Two-sided bounds on the π ionization energies of benzoyl chloride

Benzoyl chloride, C₇H₅ClO, has the SMILES ClC(=O)c1ccccc1, whose order numbers its heavy atoms. It is held planar, with these (y, z) in Å: Cl1 (1.27, 3.27), C2 (−0.25, 2.32), O3 (−1.30, 2.90), C4 (−0.07, 0.85), C5 (1.18, 0.22), C6 (1.26, −1.17), C7 (0.10, −1.94), C8 (−1.16, −1.32), C9 (−1.24, 0.07). Hydrogens lie on the outer bisectors, with C–H = 1.09 Å. Ĥ is the Coulomb Hamiltonian of 8 of its 10 valence π electrons (64 electrons in all are frozen) in 8 orbitals: π₂² π₃² π₄² π₅² of Hartree–Fock (RHF) in 6-31G, and the 4 virtual π combinations closest to the STO-3G space. Its rounded integrals define a finite-basis problem, not the continuum one. Energies are in eV, with totals counted from E(RHF) = −802.179 Eh. The Fock levels are π₂ −14.23 (16% each on C6 and C7), π₃ −12.64 (83% on Cl1), π₄ −10.04 (32% on C4), π₅ −9.88 (27% each on C6 and C9), π₆ 3.31 (28% on C2), π₇ 5.66 (27% on C9), π₈ 7.21 (29% on C2) and π₉ 11.94 (19% on C4). Percentages are uncertified weights of orbitals on atoms and, below, of vectors in excitations i → a of the RHF determinant (only the largest are listed).

ψ is the lowest of 1764 ¹A′ states (in Cs). Bound the vertical ionization energies I₁ ≤ I₂ ≤ …, counted within each symmetry, to ²A″ states of C₇H₅ClO⁺ in the same orbitals, with trial spaces of up to n + 1 holes and n particles (1h, 2h1p, …) and sharp floors under higher levels. Bounds are rounded outwards. Widths are taken from the printed bounds; other table entries, intermediate steps and diagnostics use unrounded values.

As exceptions, the intervals for I + ε and comparisons between bounds come from the printed numbers. In the tables, the Ritz value θ₁ is an upper bound, and so is rounded up.

A converged Temple bound fixes ψ's energy at −1.8909. Counted from there, Ritz values θ_j are upper bounds on I_j. Let W be the Gram matrix of their residuals, with W₁₁ = σ₁². Let β_m be level m + 1, rounded down after an untimed diagonalization and proved by a Cholesky factorization, so that I_(m+1) ≥ β_m. If θ_m < β_m, the eigenvalues of the m×m matrix θ_j δ_jk − W_jk/√((β_m − θ_j)(β_m − θ_k)) are lower bounds on I₁ to I_m (Lehmann; Temple for m = 1).

²A″ has 2352 states, beginning with 90% π₅ hole, 90% π₄ hole, 87% π₃ hole and 73% π₂ hole, and β₁ = 10.06, β₂ = 12.38 and β₃ = 13.09. The bare π₅ hole has θ = 9.883 + 1.891, and 29% of its variance is from 2h1p terms; its largest part is 9.4% π₂ π₄ → π₇. At 4h3p, θ₁ = 9.959, θ₂ = 10.090, W₁₁ = 0.9395, W₂₂ = 1.016 and |W₁₂| = 0.009839. Temple gives I₁ ≥ 9.959 − 0.9395/(10.06 − 9.959) ≈ 0.6. For m = 2 the diagonal is 9.959 − 0.9395/2.421 = 9.57 and 10.090 − 1.016/2.290 = 9.65, and the coupling 0.009839/√(2.421×2.290) = 0.00418, so I₁ ≥ 9.57 and I₂ ≥ 9.64.
space | size | ms | θ₁ | σ₁ | I₁ ≥ (m = 1) | I₁ ≥ (m = 2) | I₁ ≥ (m = 3) | I₂ without β₁ | I₃ without β₂
1h | 4 | 15 | 11.78 | 5.92 | – | −67.78 | – | [−46.10, 11.93] | ≤ 14.54
2h1p | 68 | 23 | 11.01 | 4.95 | – | −10.13 | – | [−6.87, 11.19] | ≤ 14.11
3h2p | 412 | 24 | 10.02 | 1.67 | −48.79 | 8.81 | 3.52 | [9.10, 10.15] | [9.15, 12.53]
4h3p | 1176 | 210 | 9.96 | 0.969 | 0.67 | 9.57 | 7.82 | [9.65, 10.10] | [9.75, 12.46]
5h4p | 1940 | 1300 | 9.9391 | 0.139 | 9.7798 | 9.9311 | 9.9329 | [10.0601, 10.0687] | [12.25, 12.39]
6h5p | 2284 | 2300 | 9.9389 | 0.0545 | 9.9142 | 9.9375 | 9.9378 | [10.0670, 10.0684] | [12.327, 12.387]
At 3h2p, m = 2 is 49 times as tight as Temple.

The best bounds, including those from β, compare with Koopmans' theorem (ε is the Fock level, as rounded) as follows, for the distinct tabulated levels enclosed to within 2 eV:
state | largest part | I | width/I | Koopmans' −ε | I + ε
1 ²A″ | 90% π₅ hole | [9.9378, 9.9389] | 0.011% | 9.88 | [0.0578, 0.0589]
2 ²A″ | 90% π₄ hole | [10.0670, 10.0684] | 0.014% | 10.04 | [0.0270, 0.0284]
3 ²A″ | 87% π₃ hole | [12.38, 12.387] | 0.057% | 12.64 | [−0.260, −0.253]